Proving Temple's hypothesis for ¹A₁, ³T₂ and ¹T₂ in two electrons on five charges 3/2 (centred tetrahedron, R = 1.5 bohr)

Two electrons move in the continuum around fixed point charges: X(2), X(3), X(4) and X(5) form a regular tetrahedron, at a distance R from X(1) at its centre, where R = 1.5. In atomic units Ĥ = h₁ + h₂ + 1/r₁₂, with h = −∇²/2 − (3/2)/r_X(1) − (3/2)/r_X(2) − (3/2)/r_X(3) − (3/2)/r_X(4) − (3/2)/r_X(5). Energies omit the Coulomb energy among the centres, 4·(9/4)/1.5 + 6·(9/4)/2.4495 ≈ 11.511. The point group is Td, with X(1) at (0, 0, 0) and X(2) at (0.87, 0.87, 0.87) and the others placed by symmetry. In each of the sectors ¹A₁ (totally symmetric), ³T₂ (transforming like z) and ¹T₂, the levels are E₀ ≤ E₁ ≤ …, with each multiplet counted once. How much repulsion must a bound on E₁ keep for Temple's inequality to bound E₀?

Bounds are rounded outwards (lower ones and ρ down, upper ones up). Gaps and widths come from the printed numbers, and the gaps are rounded up.

For a normalized ψ of K symmetrized correlated Gaussians, λ = ⟨Ĥ⟩ is an upper bound and r = (Ĥ − λ)ψ is the residual. If λ < ρ ≤ E₁, then (Ĥ − E₀)(Ĥ − ρ) ≥ 0, which gives Temple's E₀ ≥ λ − ‖r‖²/(ρ − λ). Even with half its kinetic energy, h is certified to stay above −6.7. So with T the electrons' kinetic energy and any s > 0, Ĥ + c ≥ (T + s)/2 for c = 13.4 + s/2. Dividing the product by Ĥ + c discounts the residual's short wavelengths, and gives the weighted bound E₀ ≥ λ − μ(ρ + c)/(ρ − λ) for a certified μ ≥ 2⟨r|(T + s)⁻¹|r⟩. Both norms are rounded up far enough to cover the rounding of λ.

The states of h below −1.37 are counted by the eigenvalues above 1 of its Birman–Schwinger kernel. Expanding that in 1425 Sturmians, with a bound on the rest, shows that eigenvalue number 27 is at most 0.959, so there are only 26: 4×a₁ + 5×t₂ + 2×e + t₁. Gaussian orbitals |i⟩ approximate those, and 2×t₂ + a₁ + e more, marked °, allow for correlation. Bounds on their residuals prove h ≥ Σ eᵢ|i⟩⟨i| − 1.37(1 − P), where P projects on all 35. These are the main ones used below, with their radius about the centre of charge, their mean inverse distance from each kind of centre (which shows where they sit) and their e:

orbital | √⟨r²⟩ | ⟨1/r_X(1)⟩ | ⟨1/r_X(2)⟩ | e
1a₁ | 1.02 | 1.58 | 0.69 | −5.114
1t₂ | 1.58 | 0.74 | 0.75 | −3.855
2a₁ | 1.76 | 1.11 | 0.67 | −3.210
2t₂ | 1.90 | 0.64 | 0.57 | −2.648
3a₁ | 2.6 | 0.46 | 0.50 | −2.010
3t₂ | 2.8 | 0.50 | 0.42 | −2.005
4a₁ | 3.2 | 0.55 | 0.38 | −1.708
1t₁ | 2.7 | 0.42 | 0.42 | −1.687
5t₂ | 3.5 | 0.37 | 0.35 | −1.510
5a₁° | 2.3 | 1.06 | 0.66 | −0.975
7t₂° | 2.9 | 0.57 | 0.61 | −0.724

Without repulsion a configuration has its bare energy, the sum of its e. A state with an electron outside P is only known to lie above −5.114 − 1.37 = −6.484, a ceiling on every bound from these orbitals. Bazley's projection restores part of the repulsion: by Cauchy–Schwarz, 1/r₁₂ is at least the operator that is (Q r₁₂ Q)⁻¹ on a set Q of configurations and 0 elsewhere, so that replacement lowers every level. A bound is set either by an eigenvalue of the matrix inside Q or by something left outside. Q starts from the lowest two configurations. Each later step adds the lowest one outside if that holds the bound down, and otherwise the one that gains most at that step. The first few give a certificate: with their bare energies D on a diagonal and a rounded matrix M ≥ Q r₁₂ Q, completing squares in D + M⁻¹ − x leaves as many negative ones as there are eigenvalues below x. That is done with the exact M⁻¹ and shown rounded, without terms under 0.0005, and rounding M and x can leave it a little below the table's row for the same configurations. The conclusions use each table's last row, and not these short certificates. Each table also shows how far below λ the two bounds on E₀ fall with that ρ, rounded up.

¹A₁ has 5·6/2 (a₁⊗a₁) + 7·8/2 (t₂⊗t₂) + 3·4/2 (e⊗e) + 1·2/2 (t₁⊗t₁) = 50 configurations. With K = 64 (80 s), λ = −9.314396, ‖r‖² = 0.134, s = 2, c = 14.4 and μ = 3.68×10⁻⁵.

added to Q | its bare energy | ρ set by | ρ | ρ − λ | Temple gap | weighted gap
nothing |  | 1a₁ 2a₁ | −8.324 | 0.990396 | 0.136 | 0.000226
(1a₁)² | −5.114 − 5.114 = −10.228 | 1a₁ 2a₁ | −8.324 | 0.990396 | 0.136 | 0.000226
1a₁ 2a₁ | −5.114 − 3.210 = −8.324 | (1t₂)² | −7.710 | 1.604396 | 0.0836 | 0.000154
(1t₂)² | −3.855 − 3.855 = −7.710 | Q's matrix | −7.691 | 1.623396 | 0.0826 | 0.000153
1a₁ 4a₁ | −5.114 − 1.708 = −6.822 | Q's matrix | −7.673 | 1.641396 | 0.0817 | 0.000151
(2a₁)² | −3.210 − 3.210 = −6.420 | Q's matrix | −7.655 | 1.659396 | 0.0808 | 0.000150
1a₁ 5a₁° | −5.114 − 0.975 = −6.089 | Q's matrix | −7.648 | 1.666396 | 0.0805 | 0.000150
all 50 |  | Q's matrix | −7.614 | 1.700396 | 0.0789 | 0.000147

Dropping the repulsion already gives ρ > λ. For the first three, with x = −7.693:

rows of M | rows of M⁻¹, to four decimals | diagonal of D + M⁻¹ − x
1.306  −0.443  0.307 | 0.8531  0.1837  −0.1068 | −1.6819
−0.443  1.795  −0.451 | 0.1837  0.6370  0.1377 | 0.0060
0.307  −0.451  1.677 | −0.1068  0.1377  0.6529 | 0.6359

The quadratic form is about −1.682(v₁ − 0.109v₂ + 0.063v₃)² + 0.643(v₃ + 0.196v₂)² + 0.0014v₂². Outside Q nothing is below 1a₁ 3a₁ at −7.124, so E₁ ≥ −7.693, against the table's −7.691.

³T₂ has 5·7 (a₁⊗t₂) + 7·6/2 (t₂⊗t₂) + 7·3 (t₂⊗e) + 7·1 (t₂⊗t₁) + 3·1 (e⊗t₁) = 87 configurations. With K = 128 (110 s), λ = −8.397122, ‖r‖² = 0.0885, s = 2, c = 14.4 and μ = 1.77×10⁻⁵.

added to Q | its bare energy | ρ set by | ρ | ρ − λ | Temple gap | weighted gap
nothing |  | 1a₁ 2t₂ | −7.762 | 0.635122 | 0.140 | 0.000185
1a₁ 1t₂ | −5.114 − 3.855 = −8.969 | 1a₁ 2t₂ | −7.762 | 0.635122 | 0.140 | 0.000185
1a₁ 2t₂ | −5.114 − 2.648 = −7.762 | Q's matrix | −7.273 | 1.124122 | 0.0788 | 0.000113
1a₁ 5t₂ | −5.114 − 1.510 = −6.624 | Q's matrix | −7.264 | 1.133122 | 0.0782 | 0.000112
1a₁ 7t₂° | −5.114 − 0.724 = −5.838 | Q's matrix | −7.258 | 1.139122 | 0.0777 | 0.000111
2a₁ 2t₂ | −3.210 − 2.648 = −5.858 | Q's matrix | −7.255 | 1.142122 | 0.0775 | 0.000111
1t₂ 1t₁ | −3.855 − 1.687 = −5.542 | Q's matrix | −7.253 | 1.144122 | 0.0774 | 0.000111
all 87 |  | Q's matrix | −7.236 | 1.161122 | 0.0763 | 0.000110

Dropping the repulsion already gives ρ > λ. For the first three, with x = −7.265:

rows of M | rows of M⁻¹, to four decimals | diagonal of D + M⁻¹ − x
1.934  −0.038  0.045 | 0.5174  0.0085  −0.0057 | −1.1866
−0.038  2.044  −0.417 | 0.0085  0.5017  0.0604 | 0.0047
0.045  −0.417  3.458 | −0.0057  0.0604  0.2965 | 0.9375

The quadratic form is about −1.187(v₁ − 0.007v₂ + 0.005v₃)² + 0.938(v₃ + 0.064v₂)² + 0.0009v₂². Outside Q nothing is below 1a₁ 3t₂ at −7.119, so E₁ ≥ −7.265, against the table's −7.264.

¹T₂ has 5·7 (a₁⊗t₂) + 7·8/2 (t₂⊗t₂) + 7·3 (t₂⊗e) + 7·1 (t₂⊗t₁) + 3·1 (e⊗t₁) + 1·2/2 (t₁⊗t₁) = 95 configurations. With K = 128 (100 s), λ = −8.236847, ‖r‖² = 0.119, s = 2, c = 14.4 and μ = 2.92×10⁻⁵.

added to Q | its bare energy | ρ set by | ρ | ρ − λ | Temple gap | weighted gap
nothing |  | 1a₁ 2t₂ | −7.762 | 0.474847 | 0.251 | 0.000409
1a₁ 1t₂ | −5.114 − 3.855 = −8.969 | 1a₁ 2t₂ | −7.762 | 0.474847 | 0.251 | 0.000409
1a₁ 2t₂ | −5.114 − 2.648 = −7.762 | (1t₂)² | −7.710 | 0.526847 | 0.226 | 0.000371
(1t₂)² | −3.855 − 3.855 = −7.710 | Q's matrix | −7.280 | 0.956847 | 0.125 | 0.000218
2a₁ 2t₂ | −3.210 − 2.648 = −5.858 | Q's matrix | −7.273 | 0.963847 | 0.124 | 0.000216
1a₁ 5t₂ | −5.114 − 1.510 = −6.624 | Q's matrix | −7.267 | 0.969847 | 0.123 | 0.000215
1a₁ 7t₂° | −5.114 − 0.724 = −5.838 | Q's matrix | −7.262 | 0.974847 | 0.123 | 0.000214
all 95 |  | Q's matrix | −7.237 | 0.999847 | 0.120 | 0.000210

Dropping the repulsion already gives ρ > λ. For the first three, with x = −7.28:

rows of M | rows of M⁻¹, to four decimals | diagonal of D + M⁻¹ − x
1.579  −0.137  −0.352 | 0.6623  0.0277  0.1191 | −1.0267
−0.137  1.978  0.301 | 0.0277  0.5193  −0.0777 | 0.0373
−0.352  0.301  1.887 | 0.1191  −0.0777  0.5645 | 0.1345

The quadratic form is about −1.027(v₁ − 0.027v₂ − 0.116v₃)² + 0.148(v₃ − 0.502v₂)² + 0.0007v₂². Outside Q nothing is below 1a₁ 3t₂ at −7.119, so E₁ ≥ −7.28.

Below, E₀ is enclosed by λ and the smallest gap. Separate Ritz calculations bound E₁ from above. The width of E₀'s enclosure is given relative to the ionization energy (the ion's ground energy, from a separate trial function, less this level's upper bound: −5.113 + 9.314 = 4.201 for ¹A₁, −5.113 + 8.397 = 3.284 for ³T₂, −5.113 + 8.236 = 3.123 for ¹T₂).

sector | leading configurations of E₀ → E₁ (uncertified) | E₀ | width | E₁ | E₁ − E₀
¹A₁ | (1a₁)² (96%) → 1a₁ 2a₁ (87%) | [−9.314543, −9.314396] | 0.0035% | [−7.614, −7.527] | [1.700, 1.788]
³T₂ | 1a₁ 1t₂ (99%) → 1a₁ 2t₂ (98%) | [−8.397232, −8.397122] | 0.0033% | [−7.236, −7.218] | [1.161, 1.180]
¹T₂ | 1a₁ 1t₂ (96%) → 1a₁ 2t₂ (76%) | [−8.237057, −8.236847] | 0.0067% | [−7.237, −7.214] | [0.999, 1.024]

The second Ritz value of ψ's Gaussians, −7.503 in ¹A₁, −7.148 in ³T₂ and −7.120 in ¹T₂, is above E₁ and would be a false ρ. The lowest triplet is ³T₂, as the same methods give ³A₁ ≥ −7.774, ³T₁ ≥ −7.240, ³E ≥ −7.014 and at least −6.484 in every other sector.